Closed-form bounds for a cube in the Hubbard model

The eight sites have one orbital each, and the 12 bonds are 1–2–3–4, 5–6–7–8, 1–4, 1–5, 2–6, 3–7, 4–8 and 5–8. The Hamiltonian is H = −t Σ hᵢⱼ + U Σ nᵢ↑nᵢ↓, where hᵢⱼ = Σσ (c†ᵢσ cⱼσ + h.c.) hops along a bond. Here t = 1 and U = 2.4, so energies are in units of t.

We bracket E₀, the lowest energy of this finite lattice model with eight electrons, from the bond graph and its spectrum. Working figures are rounded, while bounds come from interval arithmetic.

Bounds are rounded outwards (lower ones down, upper ones up, after a tiny safety margin that can shift even round values), and working figures to the nearest. Gaps and percentages come from the printed bounds.

The graph is bipartite, with the four sites 1, 3, 6 and 8 on one sublattice and four on the other, so by Lieb's theorem the ground state has spin 0. Its adjacency matrix A has no zero eigenvalues, and the eigenvalues are ±x, where y = x² solves y⁴ − 12y³ + 30y² − 28y + 9 = 0. So x = 3 and 1 (three times). Dropping the repulsion gives E₀ ≥ −2Σx ≥ −12.000.

At half filling the repulsion equals 1.2Σ(nᵢ − 1)². Give each site all of its repulsion and half of each hop. Its d neighbours act as one orbital with hopping √d/2, so that star's lowest energy is 0.6 − √(0.36 + d). With eight of degree 3, E₀ ≥ −8×1.2331 = −9.8648.

Langer and Mattis's bound splits H − 4.8 by spin, into two copies of Tσ + 0.6Σsᵢ(nᵢσ − ½), where Tσ is one spin's hopping and sᵢ = 2nᵢ,−σ − 1 = ±1 is conserved. With s the diagonal matrix of those signs, each is at least −½tr√(A² + 0.36 − 0.6(As + sA)). Changing sign on one sublattice reverses only the last term, so by concavity it can be dropped:
E₀ ≥ 4.8 − tr√(A² + 0.36) ≈ 4.8 − 2(3.0594 + 3×1.1662) = −8.3160, and the certified bound is E₀ ≥ −8.316.

Counting closed walks avoids the eigenvalues. From tr A² = 24, Jensen's inequality gives E₀ ≥ 4.8 − 8√(3 + 0.36) ≥ −9.865. The graph has 12 bonds, 24 two-bond paths, 48 three-bond paths, eight three-armed stars, six 4-cycles, 24 tailed 4-cycles and 16 6-cycles, so tr A⁴ = 2×12 + 4×24 + 8×6 = 168 and tr A⁶ = 2×12 + 12×24 + 6×48 + 12×8 + 48×6 + 12×24 + 12×16 = 1464. The Gauss rule with these moments of y = x² has nodes at the roots of y² − 10y + 9, 1.000 and 9.000, with weights 6.000 and 2.000. It can only overestimate √(y + 0.36), whose fourth derivative is negative, so E₀ ≥ −8.316, which recovers 100% of the 1.549 that Jensen lost at these digits.

From above, the free determinant has double occupancy 1/4 on each site, so E₀ ≤ 4.8 − 2Σx ≤ −7.199.

The free determinant Φ can also be mixed with Σ(nᵢ↑ − ½)(nᵢ↓ − ½)Φ. Φ's bond orders pᵢⱼ = (sign A)ᵢⱼ are 0.500 (1–2) up to symmetry. Before rounding, they have Σp⁴ = 1.000 over all pairs and Σp³ = 1.500 over bonds. By Wick's theorem the new state has norm² v = (8 + 2×1.000)/16 = 0.625, and lies (12.000 + 2×1.500)/(4v) = 6.000 above Φ. This two-state mixture has about −7.200 + 3.000 − √(3.000² + 5.76v), and gives E₀ ≤ −7.749.

With the two-state mixture, −8.316 ≤ E₀ ≤ −7.749, a gap of 7.3% of that state's binding energy from separate sites. Redoing the closed-form constructions at other U gives:

U | E₀ ≥ | ≤ free determinant | ≤ two-state mixture | gap to the best of these
0.25 | −11.514 | −11.500 | −11.506 | 0.070%
0.5 | −11.052 | −11.000 | −11.025 | 0.24%
1 | −10.206 | −10.000 | −10.102 | 1.0%
2 | −8.791 | −8.000 | −8.391 | 4.8%
3 | −7.685 | −6.000 | −6.824 | 13%
4 | −6.810 | −4.000 | −5.358 | 27%